20 strictly correlated electrons in a dome-shaped dot with a dome-shaped core

In the continuous plane, 20 electrons have a density ρ that is the sum of a part ∝ (1 − r²/4)^(3/2) for r < 2, holding 4, and a part ∝ (1 − r²/100) for r < 10, holding 16. Pairs at distance d repel with w = 1/d − 1/√(d² + 4). V is the least mean repulsion of any plan, a joint distribution of the 20 positions with density ρ.

Bounds on V are rounded outwards (lower ones down, upper ones up), and percentages come from the printed numbers unless stated otherwise.

A first bound uses only ∫r²ρ = 4·(8/7) + 16·(100/3) = 11296/21. As Σ_{i<j} d² = 20Σ|r_i|² − |Σr_i|², the mean d² of the 190 pairs is at most (2/19)·(11296/21) ≈ 56.6, and since w is falling and convex in d², V is at least 190 times w at that d²: V ≥ 0.84.

Upper bounds. The mean number N(r) within r is 1, 2, … at r = 0.615, 0.904, 1.16, 1.44, 1.82, 2.54, 3.14, 3.66, 4.13, 4.58, 5.00, 5.41, 5.82, 6.23, 6.64, 7.07, 7.53, 8.04, 8.66. Cut ρ into 2000 thin annuli of equal weight, deal them into 100 equally likely configurations, optimize each one's angles and rotate it at random. Placing electrons at N(r) = t, 1 + t, 2 + t, … for 0 < t < 1 gives V ≤ 5.6376, the zigzag t, 2 − t, 2 + t, 4 − t, 4 + t, … gives 5.5749, and annealing the deal gives 5.5472 (18 s).

Lower bounds. Suppose w ≥ g = u(r) + u(r′) + Σ_{l≤L} K_l(r, r′) cos lθ at all radii and mutual angles θ, where each kernel K_l is positive semidefinite. Summed over all pairs and self-pairs, its term is a sum of squared multipole moments, which average at least those of ρ (zero for l > 0). So V ≥ 19∫ρu + ½∬ρρK₀ − ½Σ∫ρK_l(r, r). A semidefinite program finds g in 20 radial splines, and interval arithmetic checks it everywhere, lowering it slightly where needed. Gaps to the best plan are relative to its repulsion:
L | unknowns | V ≥ | gap | time | g at r = r′ = 4.6
0 | 210 | 2.8508 | 49% | 3 s | 0.00248
1 | 420 | 4.4473 | 20% | 6 s | 0.00670 + 0.00781 cos θ
2 | 630 | 5.0970 | 8.1% | 8 s | 0.01216 + 0.01718 cos θ + 0.00750 cos 2θ
3 | 840 | 5.3498 | 3.6% | 9 s | 0.01787 + 0.02672 cos θ + 0.01507 cos 2θ + 0.00587 cos 3θ
4 | 1050 | 5.4489 | 1.8% | 14 s | 0.02272 + 0.03466 cos θ + 0.02136 cos 2θ + 0.01071 cos 3θ + 0.00378 cos 4θ
6 | 1470 | 5.5166 | 0.55% | 20 s | 0.02840 + 0.04411 cos θ + 0.02918 cos 2θ + 0.01694 cos 3θ + 0.00841 cos 4θ + 0.00331 cos 5θ + 0.00084 cos 6θ
8 | 1890 | 5.5245 | 0.41% | 29 s | 0.02924 + 0.04558 cos θ + 0.03046 cos 2θ + 0.01804 cos 3θ + 0.00934 cos 4θ + 0.00406 cos 5θ + 0.00137 cos 6θ + 0.00032 cos 7θ + 0.00003 cos 8θ
12 | 2730 | 5.5248 | 0.40% | 47 s | 0.02916 + 0.04547 cos θ + 0.03027 cos 2θ + 0.01791 cos 3θ + 0.00926 cos 4θ + 0.00406 cos 5θ + 0.00136 cos 6θ + 0.00034 cos 7θ + 0.00003 cos 8θ + 0.00007 cos 9θ + 0.00006 cos 10θ + 0.00005 cos 11θ + 0.00002 cos 12θ

So 5.5248 ≤ V ≤ 5.5472. What follows is uncertified. In the best plan, multipole fluctuations account for 6% of the unrounded gap (l = 0), 5% (l = 1), 5% (l = 2), 4% (l = 3), 2% (l = 5) and 2% (l = 6). The rest is any other l, w − g on the plan's pairs, and discretization.

The bound's derivative approximates the Kantorovich potential v = δV/δρ; a trap −v would balance the repulsion. The last three columns are averages over the best plan, for an electron at r and for the count within r:
r | N(r) | ρ | v − v(9.4) | outward force | distance to nearest neighbour | count's variance
0.27 | 0.20 | 0.88 | 2.51 | 0.48 | 1.2 | 0.2
0.47 | 0.60 | 0.83 | 2.38 | 0.85 | 1.2 | 0.2
1.1 | 2.76 | 0.56 | 1.73 | 1.1 | 1.2 | 0.3
1.7 | 4.75 | 0.22 | 1.15 | 0.79 | 1.5 | 0.6
3.1 | 6.93 | 0.092 | 0.500 | 0.24 | 2.5 | 0.6
4.1 | 8.93 | 0.085 | 0.325 | 0.13 | 3.0 | 0.1
5 | 11.00 | 0.076 | 0.231 | 0.088 | 3.4 | 1.7
5.9 | 13.20 | 0.066 | 0.159 | 0.073 | 3.6 | 0.6
6.7 | 15.14 | 0.056 | 0.107 | 0.058 | 3.8 | 1.7
7.7 | 17.35 | 0.041 | 0.0564 | 0.043 | 4.1 | 0.5
9 | 19.42 | 0.019 | 0.0105 | 0.030 | 4.5 | 0.5
9.4 | 19.78 | 0.012 | 0 | 0.025 | 4.7 | 0.2

How closely the rounded series for g follow w at r = r′ = 4.6 (rounded and not yet lowered, they can slightly exceed it):
θ | w | L = 1 | L = 2 | L = 4 | L = 12
15° | 0.40408 | 0.01424 | 0.03525 | 0.08416 | 0.11737
30° | 0.09839 | 0.01346 | 0.03079 | 0.06153 | 0.07395
45° | 0.03707 | 0.01222 | 0.02431 | 0.03588 | 0.03678
60° | 0.01803 | 0.01061 | 0.01700 | 0.01677 | 0.01771
75° | 0.01040 | 0.00872 | 0.01011 | 0.00751 | 0.01033
90° | 0.00679 | 0.00670 | 0.00466 | 0.00514 | 0.00678
105° | 0.00487 | 0.00468 | 0.00122 | 0.00471 | 0.00486
120° | 0.00378 | 0.00280 | −0.00018 | 0.00353 | 0.00375
150° | 0.00275 | −0.00006 | 0.00103 | 0.00149 | 0.00273
180° | 0.00248 | −0.00111 | 0.00248 | 0.00249 | 0.00226

Each program's dual is a relaxed pair distribution. In any plan 20 + 2⟨Σ_{i<j} cos lθ⟩ is a mean square, but these distributions need to keep it nonnegative only for l ≤ L:
l | L = 1 | L = 2 | L = 4 | L = 12 | plan
1 | 0.6 | 0.1 | 0.3 | 0.6 | 0.6
2 | −349 | 1.8 | 0.4 | 0.6 | 0.4
3 | 75 | −324 | 3 | 0.9 | 0.7
4 | 367 | 98 | 1.1 | 6 | 5
5 | −68 | 40 | −210 | 11 | 7
6 | −293 | 306 | 104 | 25 | 38